BeC⁸⁺ at a bond length of 0.25: a two-sided bound from Temple's inequality, with a James–Coolidge function

Electrons 1 and 2 move around two fixed nuclei on the z axis: A, of charge 6, at z = −0.125, and B, of charge 4, at z = 0.125. Electron 1's distances from them are a₁ and b₁, electron 2's are a₂ and b₂, u is the distance between the electrons, and ∇ acts on the coordinates of both. E is the ground-state energy. In atomic units, without the constant Coulomb energy between A and B,
  H = −∇²/2 + V, with V = −6/a₁ − 6/a₂ − 4/b₁ − 4/b₂ + 1/u.
The task is to bound E from both sides, without a basis set. Proved bounds are rounded outwards at each step, starting from unrounded values, and the window comes from the printed bounds.

Use the prolate spheroidal coordinates λ₁ = (a₁ + b₁)/0.25 and μ₁ = (a₁ − b₁)/0.25, let p₁ = λ₁² − μ₁², and likewise for electron 2, so that V = 1/u − 80λ₁/p₁ − 80λ₂/p₂ + 16μ₁/p₁ + 16μ₂/p₂. The ground state is unique and positive, so it is a function of λ₁, μ₁, λ₂, μ₂ and u that is symmetric in 1 and 2. With Δ = ∇²,
  |∇λ₁|² = 64(λ₁² − 1)/p₁, |∇μ₁|² = 64(1 − μ₁²)/p₁, |∇u|² = 2, Δλ₁ = 128λ₁/p₁, Δμ₁ = −128μ₁/p₁, Δu = 4/u,
  ∇λ₁·∇u = (λ₁(p₁ − λ₂² − μ₂² + 64u²) + 2λ₂μ₁μ₂)/(2up₁),
  ∇μ₁·∇u = −(μ₁(−p₁ − λ₂² − μ₂² + 64u²) + 2λ₁λ₂μ₂)/(2up₁),
and likewise with 1 and 2 exchanged. The other products of gradients are 0.

Let E₁ be the next level among states of this form. On these states (H − E)(H − E₁) ≥ 0, as no level lies between. For a trial state with mean ⟨H⟩ < E₁ and variance σ² = ⟨H²⟩ − ⟨H⟩², that gives
  ⟨H⟩ − σ²/(E₁ − ⟨H⟩) ≤ E ≤ ⟨H⟩ (Temple's inequality).
E₁ may be replaced by a proved lower bound that is still above ⟨H⟩, but not by a variational estimate, which is too high. So first bound E₁ from below.

Leaving out the repulsion can only lower each level, and leaves sums of two orbital energies. The two orbitals have opposite angular momenta about the axis, and a larger angular momentum costs more. The lowest such state of this form is 1σ², and every other is at least as high as 1σ2σ or 1π².

To bound the orbital energies from below, let T = (k² − ∇²)/2 for one electron, and let −U be its attraction to the nuclei. By the Birman–Schwinger principle, it has as many levels below −k²/2 as kT⁻¹U has eigenvalues above k. For one nucleus of charge Z, that operator's eigenvalues are Z/n, and its eigenfunctions are the Sturmians of shell n, which are hydrogen-like orbitals that all have the exponent k. Keep the shells n ≤ N on each nucleus, and raise its other eigenvalues to Z/(N + 1). The result is the constant 10/(N + 1) plus an operator of finite rank, whose eigenvalues come from the Sturmians' overlaps, such as (1 + kR) exp(−kR) for two 1s Sturmians a distance R apart. Solving for k, separately for each parity in x and y, gives these lower bounds:
  orbital | N = 1 | N = 2 | N = 3
  1σ | −36.45 | −34.90 | −34.55
  2σ | −18.34 | −15.50 | −15.00
  1π | −12.51 | −11.74 | −11.65
Those for N = 3 were verified in interval arithmetic. They give −49.55 for 1σ2σ and −23.30 for 1π², which proves E₁ ≥ −49.55.

Now take ψ = P exp(−S), with P a polynomial and S = α(λ₁ + λ₂) + β(μ₁ + μ₂). Then
  Hψ = (WP + ∇S·∇P − ΔP/2) exp(−S), with W = V + ΔS/2 − |∇S|²/2.
If every term of P has a factor 1 + u/2 or u², the pole 1/u cancels. The variance is the mean square of Hψ/ψ − ⟨H⟩, the deviation of the local energy. The tables of regions show where that is large, but do not steer the search. Each round screens the unused terms in a fixed list of 46, with rough integrals and exponents. It shortlists the three that look best and, at random, up to three that look poorer, optimizes these more accurately, and keeps whichever gives the least σ². From round 4 on, it also keeps the runner-up, not counting near-ties, if that cuts σ² by a further 12% or so. For each state that is kept, P is optimized again after S is rounded. These rounds are only computed, and the last state is then treated rigorously.

Start with S = λ₁ + λ₂ + 0.4(μ₁ + μ₂) and P = 1 + u/2.
Then ⟨H⟩ ≈ −63.95 and σ² ≈ 72. Temple's correction is about 72/14 ≈ 5.1.

Round 1. Of five regions, which may overlap, these have the largest shares of the variance:
  region | probability | share of σ² | mean deviation there
  u < 0.2 | 23% | 34% | 2
  an electron within 0.05 of a nucleus | 6% | 49% | −11
  μ₁μ₂ < −0.4 | 8% | 26% | −9
With the parameters that minimize σ² for each shortlisted term:
  term | its coefficient | ⟨H⟩ | σ²
  (1 + u/2)(λ₁μ₁ + λ₂μ₂) | −0.055 | −63.69 | 67.9
  (1 + u/2)(μ₁² + μ₂²) | 0.18 | −64.42 | 3.39
  (1 + u/2)(λ₁μ₁² + λ₂μ₂²) | 0.15 | −64.29 | 16.8
  (1 + u/2)(λ₁μ₂² + λ₂μ₁²) | 0.067 | −64.37 | 17.1
Keep (1 + u/2)(μ₁² + μ₂²). Rounded, S = 0.96(λ₁ + λ₂) + 0.27(μ₁ + μ₂) and P = (1 + u/2)(1 + 0.18(μ₁² + μ₂²)).
Then ⟨H⟩ ≈ −64.42 and σ² ≈ 3.4. Temple's correction is about 3.4/15 ≈ 0.23.

Round 2. Of five regions, which may overlap, these have the largest shares of the variance:
  region | probability | share of σ² | mean deviation there
  u < 0.2 | 20% | 40% | −1.4
  an electron over 0.3 from both nuclei | 30% | 29% | 0.7
  μ₁μ₂ > 0.4 | 12% | 21% | −1.2
With the parameters that minimize σ² for each shortlisted term:
  term | its coefficient | ⟨H⟩ | σ²
  u²(λ₁μ₂² + λ₂μ₁²) | −0.015 | −64.42 | 3.32
  u² | −0.44 | −64.45 | 1.71
  u³ | −0.42 | −64.44 | 2.52
  u²(λ₁ + λ₂) | −0.055 | −64.45 | 2.32
  μ₁μ₂(1 + u/2) | 0.012 | −64.42 | 3.34
Keep u². Rounded, S = 0.94(λ₁ + λ₂) + 0.27(μ₁ + μ₂) and P = (1 + u/2)(1 + 0.18(μ₁² + μ₂²)) − 0.5u².
Then ⟨H⟩ ≈ −64.45 and σ² ≈ 1.8. Temple's correction is about 1.8/15 ≈ 0.12.

Round 3. Of five regions, which may overlap, these have the largest shares of the variance:
  region | probability | share of σ² | mean deviation there
  u < 0.2 | 21% | 31% | −0.3
  an electron within 0.05 of a nucleus | 6% | 32% | −0.2
  an electron over 0.3 from both nuclei | 29% | 28% | 0.3
With the parameters that minimize σ² for each shortlisted term:
  term | its coefficient | ⟨H⟩ | σ²
  u²(λ₁μ₁μ₂ + λ₂μ₁μ₂) | −0.017 | −64.45 | 1.66
  u²(μ₁³ + μ₂³) | 0.083 | −64.45 | 1.42
  (1 + u/2)(λ₁²μ₁ + λ₂²μ₂) | 0.0012 | −64.45 | 1.69
  u³(μ₁³ + μ₂³) | 0.097 | −64.45 | 1.58
  (1 + u/2)(μ₁³ + μ₂³) | 0.016 | −64.45 | 1.24
  u²(λ₁μ₁ + λ₂μ₂) | 0.018 | −64.45 | 1.68
Keep (1 + u/2)(μ₁³ + μ₂³). Rounded, S = 0.94(λ₁ + λ₂) + 0.29(μ₁ + μ₂) and P = (1 + u/2)(1 + 0.185(μ₁² + μ₂²) + 0.016(μ₁³ + μ₂³)) − 0.4u².
Then ⟨H⟩ ≈ −64.45 and σ² ≈ 1.3. Temple's correction is about 1.3/15 ≈ 0.087.

Round 4. Of five regions, which may overlap, these have the largest shares of the variance:
  region | probability | share of σ² | mean deviation there
  u < 0.2 | 20% | 37% | −0.6
  an electron within 0.05 of a nucleus | 6% | 31% | within ±0.05
  μ₁μ₂ > 0.4 | 13% | 32% | 0.1
With the parameters that minimize σ² for each shortlisted term:
  term | its coefficient | ⟨H⟩ | σ²
  (1 + u/2)(λ₁μ₁ + λ₂μ₂) | 0.0063 | −64.45 | 1.21
  u²(μ₁² + μ₂²) | −0.057 | −64.45 | 1.18
  μ₁μ₂u² | −0.13 | −64.45 | 1.14
One more, within 2% of the best, is left out of the table.
The table's best two together give σ² ≈ 0.992.
Keep μ₁μ₂u² and u²(μ₁² + μ₂²). Rounded, S = 0.94(λ₁ + λ₂) + 0.29(μ₁ + μ₂) and P = (1 + u/2)(1 + 0.19(μ₁² + μ₂²) + 0.016(μ₁³ + μ₂³)) − 0.4u² − 0.2μ₁μ₂u² − 0.09u²(μ₁² + μ₂²).
Then ⟨H⟩ ≈ −64.45 and σ² ≈ 1.0. Temple's correction is about 1.0/15 ≈ 0.067.

Round 5. Of five regions, which may overlap, these have the largest shares of the variance:
  region | probability | share of σ² | mean deviation there
  u < 0.2 | 21% | 39% | −0.4
  an electron within 0.05 of a nucleus | 6% | 31% | 0.2
  an electron over 0.3 from both nuclei | 29% | 30% | 0.4
With the parameters that minimize σ² for each shortlisted term:
  term | its coefficient | ⟨H⟩ | σ²
  (1 + u/2)(λ₁²μ₁ + λ₂²μ₂) | 0.0016 | −64.456 | 0.956
  (1 + u/2)(λ₁² + λ₂²) | −0.0026 | −64.456 | 0.932
  (1 + u/2)(μ₁ + μ₂) | 0.019 | −64.455 | 0.979
One more, within 2% of the best, is left out of the table.
Keep (1 + u/2)(λ₁² + λ₂²). Rounded, S = 0.935(λ₁ + λ₂) + 0.29(μ₁ + μ₂) and P = (1 + u/2)(1 + 0.19(μ₁² + μ₂²) + 0.016(μ₁³ + μ₂³) − 0.0025(λ₁² + λ₂²)) − 0.4u² − 0.17μ₁μ₂u² − 0.1u²(μ₁² + μ₂²).
Then ⟨H⟩ ≈ −64.455 and σ² ≈ 0.96. Temple's correction is about 0.96/15 ≈ 0.064.

Round 6. With the parameters that minimize σ² for each shortlisted term:
  term | its coefficient | ⟨H⟩ | σ²
  u²(λ₁ + λ₂) | 0.036 | −64.457 | 0.837
  (1 + u/2)(λ₁μ₁² + λ₂μ₂²) | −0.0071 | −64.456 | 0.902
  u³ | 0.31 | −64.457 | 0.812
  u²(λ₁² + λ₂²) | 0.0058 | −64.457 | 0.834
Keep u³. Rounded, S = 0.93(λ₁ + λ₂) + 0.29(μ₁ + μ₂) and P = (1 + u/2)(1 + 0.19(μ₁² + μ₂²) + 0.016(μ₁³ + μ₂³) − 0.004(λ₁² + λ₂²)) − 0.54u² − 0.1μ₁μ₂u² − 0.11u²(μ₁² + μ₂²) + 0.3u³.
Then ⟨H⟩ ≈ −64.456 and σ² ≈ 0.84. Temple's correction is about 0.84/15 ≈ 0.056.

Round 7. Of five regions, which may overlap, these have the largest shares of the variance:
  region | probability | share of σ² | mean deviation there
  u < 0.2 | 21% | 38% | within ±0.05
  an electron within 0.05 of a nucleus | 6% | 36% | 0.4
  μ₁μ₂ > 0.4 | 13% | 26% | 0.4
With the parameters that minimize σ² for each shortlisted term:
  term | its coefficient | ⟨H⟩ | σ²
  μ₁μ₂u³ | 0.31 | −64.457 | 0.765
  (1 + u/2)(λ₁μ₁² + λ₂μ₂²) | −0.0079 | −64.457 | 0.770
  u²(λ₁μ₁μ₂ + λ₂μ₁μ₂) | 0.051 | −64.457 | 0.735
  u²(λ₁² + λ₂²) | no gain (meaning under about 1%)
Keep u²(λ₁μ₁μ₂ + λ₂μ₁μ₂). Rounded, S = 0.93(λ₁ + λ₂) + 0.29(μ₁ + μ₂) and P = (1 + u/2)(1 + 0.185(μ₁² + μ₂²) + 0.016(μ₁³ + μ₂³) − 0.004(λ₁² + λ₂²)) − 0.6u² − 0.4μ₁μ₂u² − 0.1u²(μ₁² + μ₂²) + 0.4u³ + 0.05u²(λ₁μ₁μ₂ + λ₂μ₁μ₂).
Then ⟨H⟩ ≈ −64.457 and σ² ≈ 0.76. Temple's correction is about 0.76/15 ≈ 0.051.

Round 8. With the parameters that minimize σ² for each shortlisted term:
  term | its coefficient | ⟨H⟩ | σ²
  u²(λ₁μ₂ + λ₂μ₁) | no gain
  (1 + u/2)(λ₁μ₁μ₂ + λ₂μ₁μ₂) | no gain
  (1 + u/2)(λ₁μ₁² + λ₂μ₂²) | −0.0071 | −64.457 | 0.700
Two more, within 2% of the best, are left out of the table.
Keep (1 + u/2)(λ₁μ₁² + λ₂μ₂²). Rounded, S = 0.93(λ₁ + λ₂) + 0.29(μ₁ + μ₂) and P = (1 + u/2)(1 + 0.19(μ₁² + μ₂²) + 0.016(μ₁³ + μ₂³) − 0.004(λ₁² + λ₂²) − 0.005(λ₁μ₁² + λ₂μ₂²)) − 0.57u² − 0.35μ₁μ₂u² − 0.1u²(μ₁² + μ₂²) + 0.4u³ + 0.05u²(λ₁μ₁μ₂ + λ₂μ₁μ₂).
Then ⟨H⟩ ≈ −64.458 and σ² ≈ 0.72. Temple's correction is about 0.72/15 ≈ 0.048.

Round 9. Of five regions, which may overlap, these have the largest shares of the variance:
  region | probability | share of σ² | mean deviation there
  u < 0.2 | 21% | 39% | 0.1
  an electron within 0.05 of a nucleus | 6% | 39% | 0.4
  μ₁μ₂ > 0.4 | 13% | 27% | 0.1
With the parameters that minimize σ² for each shortlisted term:
  term | its coefficient | ⟨H⟩ | σ²
  u²(λ₁λ₂μ₁ + λ₁λ₂μ₂) | no gain
  (1 + u/2)(λ₁³ + λ₂³) | 0.00075 | −64.458 | 0.664
  u²(λ₁ + λ₂) | no gain
  (1 + u/2)(μ₁ + μ₂) | no gain
Two more, within 2% of the best, are left out of the table.
Keep (1 + u/2)(λ₁³ + λ₂³). Rounded, S = 0.92(λ₁ + λ₂) + 0.29(μ₁ + μ₂) and P = (1 + u/2)(1 + 0.19(μ₁² + μ₂²) + 0.015(μ₁³ + μ₂³) − 0.008(λ₁² + λ₂²) − 0.008(λ₁μ₁² + λ₂μ₂²) + 0.0006(λ₁³ + λ₂³)) − 0.55u² − 0.3μ₁μ₂u² − 0.1u²(μ₁² + μ₂²) + 0.4u³ + 0.04u²(λ₁μ₁μ₂ + λ₂μ₁μ₂).
Then ⟨H⟩ ≈ −64.458 and σ² ≈ 0.69. Temple's correction is about 0.69/15 ≈ 0.046.

Round 10. With the parameters that minimize σ² for each shortlisted term:
  term | its coefficient | ⟨H⟩ | σ²
  μ₁μ₂(1 + u/2) | no gain
  (1 + u/2)(λ₁ + λ₂) | 0.061 | −64.458 | 0.596
  u³(λ₁μ₁ + λ₂μ₂) | no gain
  u²(λ₁μ₁² + λ₂μ₂²) | 0.035 | −64.458 | 0.631
  (1 + u/2)(λ₁μ₂² + λ₂μ₁²) | −0.0059 | −64.458 | 0.626
The table's best two together give σ² ≈ 0.520.
Keep (1 + u/2)(λ₁ + λ₂) and (1 + u/2)(λ₁μ₂² + λ₂μ₁²). Rounded, S = 1.02(λ₁ + λ₂) + 0.29(μ₁ + μ₂) and P = (1 + u/2)(1 + 0.22(μ₁² + μ₂²) + 0.022(μ₁³ + μ₂³) − 0.018(λ₁² + λ₂²) + 0.007(λ₁μ₁² + λ₂μ₂²) + 0.0015(λ₁³ + λ₂³) + 0.16(λ₁ + λ₂) + 0.019(λ₁μ₂² + λ₂μ₁²)) − 0.9u² − 0.6μ₁μ₂u² − 0.13u²(μ₁² + μ₂²) + 0.5u³ + 0.08u²(λ₁μ₁μ₂ + λ₂μ₁μ₂).
Then ⟨H⟩ ≈ −64.459 and σ² ≈ 0.53. Temple's correction is about 0.53/15 ≈ 0.035.

Round 11. Of five regions, which may overlap, these have the largest shares of the variance:
  region | probability | share of σ² | mean deviation there
  u < 0.2 | 21% | 41% | 0.2
  an electron within 0.05 of a nucleus | 6% | 40% | 0.3
  μ₁μ₂ > 0.4 | 13% | 31% | 0.1
With the parameters that minimize σ² for each shortlisted term:
  term | its coefficient | ⟨H⟩ | σ²
  (1 + u/2)(μ₁²μ₂ + μ₁μ₂²) | −0.0070 | −64.459 | 0.496
  u²(λ₁λ₂μ₁ + λ₁λ₂μ₂) | no gain
  u²(λ₁μ₂² + λ₂μ₁²) | no gain
  (1 + u/2)(λ₁²μ₁ + λ₂²μ₂) | 0.0022 | −64.460 | 0.500
  (1 + u/2)(λ₁μ₁ + λ₂μ₂) | 0.011 | −64.460 | 0.483
Keep (1 + u/2)(λ₁μ₁ + λ₂μ₂). Rounded, S = 1.02(λ₁ + λ₂) + 0.29(μ₁ + μ₂) and P = (1 + u/2)(1 + 0.22(μ₁² + μ₂²) + 0.022(μ₁³ + μ₂³) − 0.018(λ₁² + λ₂²) + 0.0093(λ₁μ₁² + λ₂μ₂²) + 0.0015(λ₁³ + λ₂³) + 0.164(λ₁ + λ₂) + 0.018(λ₁μ₂² + λ₂μ₁²) + 0.008(λ₁μ₁ + λ₂μ₂)) − 0.9u² − 0.6μ₁μ₂u² − 0.1u²(μ₁² + μ₂²) + 0.5u³ + 0.081u²(λ₁μ₁μ₂ + λ₂μ₁μ₂).
Then ⟨H⟩ ≈ −64.460 and σ² ≈ 0.50. Temple's correction is about 0.50/15 ≈ 0.033.
In one more round, the best shortlisted term cuts σ² by less than 4%, so stop here.

For the last state kept, Neumann's expansion of 1/u reduces the integrals to one dimension, where they were enclosed in interval arithmetic. One term of (Hψ)² has a factor 1/u², which that expansion can't treat. It is the square of a vector's component along the line between the electrons, and where they are close it was bounded by the whole vector's square, which adds a little to the variance. The result is ⟨H⟩ ≈ −64.45965 and σ² ≤ 0.505. Temple's correction is at most 0.505/14.9 ≤ 0.0339, which proves −64.4936 ≤ E ≤ −64.4596, a window of 0.034.